Bound states of a tree with nine attractive vertices and two leads

The wires are AB, AD, BC, DG, FI, GJ, IL of length 1; BE, CF, EH, IK, LM of length 2. Half-infinite leads start at H and I. A continuous ψ has the energy ∫ψ′² + Σαψ(vertex)², with α = −2 at A, C, D, E, F, G, H, J and L; α = 0 at B, I, K and M. Count the levels λ = −κ² below the continuum, and bound them.

Bounds on λ and κ are rounded outwards (lower ones down, upper ones up), and for the supersolution κ coth κℓ is rounded down and κ/sinh κℓ up. Percentages and factors come from the printed bounds, and are rounded up.

For given vertex values, named after the vertices, the least energy is approached with ψ linear on the wires and nearly constant on the leads:

5B²/2 − C²/2 − E² − F²/2 − 3H²/2 + 5I²/2 − J² + K²/2 − L²/2 + M²/2 − 2AB − 2AD − 2BC − BE − CF − 2DG − EH − 2FI − 2GJ − IK − 2IL − LM
= −(3/2)(H + E/3)² − (5/6)(E + 3B/5)² − (J + G)² + (G − D)² − (D + A)² + (A − B)² + (9/5)(B − 5C/9)² − (19/18)(C + 9F/19)² − (5/19)(F + 19I/5)² + (1/2)(K − I)² + (29/5)(I − 5L/29)² − (39/58)(L + 29M/39)² + (34/39)M².

With seven negative squares, there are exactly seven negative levels.

Cutting every wire at its midpoint lowers all levels, and forcing ψ = 0 at a vertex's neighbours raises the lowest. Either way, each attractive vertex is left at the centre of a star, whose κ solves one equation.

vertex | cut star | pinned star
A, D, G | κ[2 tanh(κ/2)] = 2, κ ≤ 1.544 | unbound: Σ1/ℓ = 2 ≥ 2
C, F, L | κ[tanh(κ/2) + tanh(κ)] = 2, κ ≤ 1.362 | κ[coth(κ) + coth(2κ)] = 2, κ ≥ 0.742
E | κ[2 tanh(κ)] = 2, κ ≤ 1.2 | κ[2 coth(2κ)] = 2, κ ≥ 0.957
H | κ[1 + tanh(κ)] = 2, κ ≤ 1.109 | κ[1 + coth(2κ)] = 2, κ ≥ 0.98
J | κ[tanh(κ/2)] = 2, κ ≤ 2.4 | κ[coth(κ)] = 2, κ ≥ 1.91

So −5.76 ≤ λ₁ ≤ −3.64.

For given vertex values, the least energy plus κ²∫ψ² is a quadratic form. Its matrix Q has the diagonal α + κ×(leads) + Σκ coth κℓ and the off-diagonals −κ/sinh κℓ. At κ = 2.07, (κ coth κℓ, κ/sinh κℓ) is (2.136, 0.531) for ℓ = 1; (2.071, 0.066) for ℓ = 2. Rounded down and applied to (2, 1, 1, 4, 1, 1, 13, 1, 1, 51, 1, 1, 1), Q gives

A: 2.272×2 − 0.531×(1 + 4) = 1.889
B: 6.343×1 − 0.531×(2 + 1) − 0.066×1 = 4.684
C: 2.207×1 − 0.531×1 − 0.066×1 = 1.61
D: 2.272×4 − 0.531×(2 + 13) = 1.123
E: 2.142×1 − 0.066×(1 + 1) = 2.01
F: 2.207×1 − 0.066×1 − 0.531×1 = 1.61
G: 2.272×13 − 0.531×(4 + 51) = 0.331
H: 2.141×1 − 0.066×1 = 2.075
I: 8.413×1 − 0.531×(1 + 1) − 0.066×1 = 7.285
J: 0.136×51 − 0.531×13 = 0.033
K: 2.071×1 − 0.066×1 = 2.005
L: 2.207×1 − 0.531×1 − 0.066×1 = 1.61
M: 2.071×1 − 0.066×1 = 2.005

Such a positive vector with no negative row (a supersolution) makes Q positive semidefinite, so λ₁ ≥ −4.2849. In general Q has one negative pivot for each level below −κ². Take the pivots from A to M.

At κ = 2.066 they are 2.27, 6.21, 2.15, 2.14, 2.13, 2.20, 2.13, 2.13, 8.27, 0.00079, 2.07, 2.17, 2.07, and at 2.065 the negative one is J's −0.00038, so −4.2684 ≤ λ₁ ≤ −4.2642.
At κ = 1.285 they are 0.996, 3.70, 0.638, 0.281, 0.581, 0.731, −1.15, 0.519, 4.78, 0.011, 1.29, 0.660, 1.24, and at 1.284 the negative ones are G's −1.2 and J's −0.0026, so −1.6513 ≤ λ₂ ≤ −1.6486.
At κ = 1.109 they are 0.760, 3.01, 0.291, −0.591, 0.264, 0.380, 1.56, −0.0013, 9.98, 1.35, 1.11, 0.233, 0.879, and at 1.108 the negative ones are D's −0.60, H's −0.0059 and L's −0.18, so −1.2299 ≤ λ₃ ≤ −1.2276.
At κ = 1.067 they are 0.707, 2.82, 0.205, −1.02, 0.181, 0.255, 0.853, −0.289, 1.58, −1.45, 1.06, 0.070, 0.163, and at 1.066 the negative ones are D's −1.0, H's −0.30, J's −1.5 and M's −0.056, so −1.1385 ≤ λ₄ ≤ −1.1363.
At κ = 0.932 they are 0.548, 2.15, −0.099, 1.41, −0.105, −0.400, 1.31, 1.59, 4.40, −1.44, 0.960, 0.092, 0.027, and at 0.931 the negative ones are C's −0.10, E's −0.11, F's −0.42, J's −1.4 and M's −0.00080, so −0.8687 ≤ λ₅ ≤ −0.8667.
At κ = 0.786 they are 0.396, 1.19, −0.633, −1.36, −0.276, 0.873, 0.610, −0.0036, 30.8, −0.907, 0.873, 0.168, 0.166, and at 0.785 the negative ones are C's −0.64, D's −1.4, E's −0.28, H's −0.0068, J's −1.0 and M's −0.26, so −0.6178 ≤ λ₆ ≤ −0.6162.
At κ = 0.589 they are 0.226, −1.01, 0.712, −7.51, −0.595, 0.197, 0.022, −1.15, −23.6, −1.40, 0.795, 0.235, 0.030, and at 0.588 the negative ones are B's −1.0, D's −7.6, E's −0.60, H's −1.3, I's −25, J's −1.4 and M's −0.0088, so −0.3470 ≤ λ₇ ≤ −0.3457.

Against those upper bounds, κ² of the deepest cut stars overstates the binding energies by at most 36%, 45%, 95%, a factor of 2.1, a factor of 2.2, a factor of 3.1 and a factor of 5.4, and the supersolution, with κ set just above the numerical ground state's, overstates the first by at most 0.49%.

With R the inverse of the zero-energy form's matrix, changing one α by −1/Rᵥᵥ makes that form singular, and a level passes through zero.

vertex | α | Rᵥᵥ | the count becomes
A | −2 | 39/34 | 8 for α < −112/39 ≈ −2.87
B | 0 | 5/34 | 8 for α < −34/5
C | −2 | −45/34 | 6 for α ≥ −56/45 ≈ −1.24
D | −2 | 5/34 | 8 for α < −44/5
E | −2 | −39/34 | 6 for α ≥ −44/39 ≈ −1.13
F | −2 | −57/34 | 6 for α ≥ −80/57 ≈ −1.40
G | −2 | 39/34 | 8 for α < −112/39 ≈ −2.87
H | −2 | −27/34 | 6 for α ≥ −20/27 ≈ −0.741
I | 0 | 5/34 | 8 for α < −34/5
J | −2 | 5/34 | 8 for α < −44/5
K | 0 | 73/34 | 8 for α < −34/73 ≈ −0.466
L | −2 | −29/34 | 6 for α ≥ −24/29 ≈ −0.828
M | 0 | 39/34 | 8 for α < −34/39 ≈ −0.872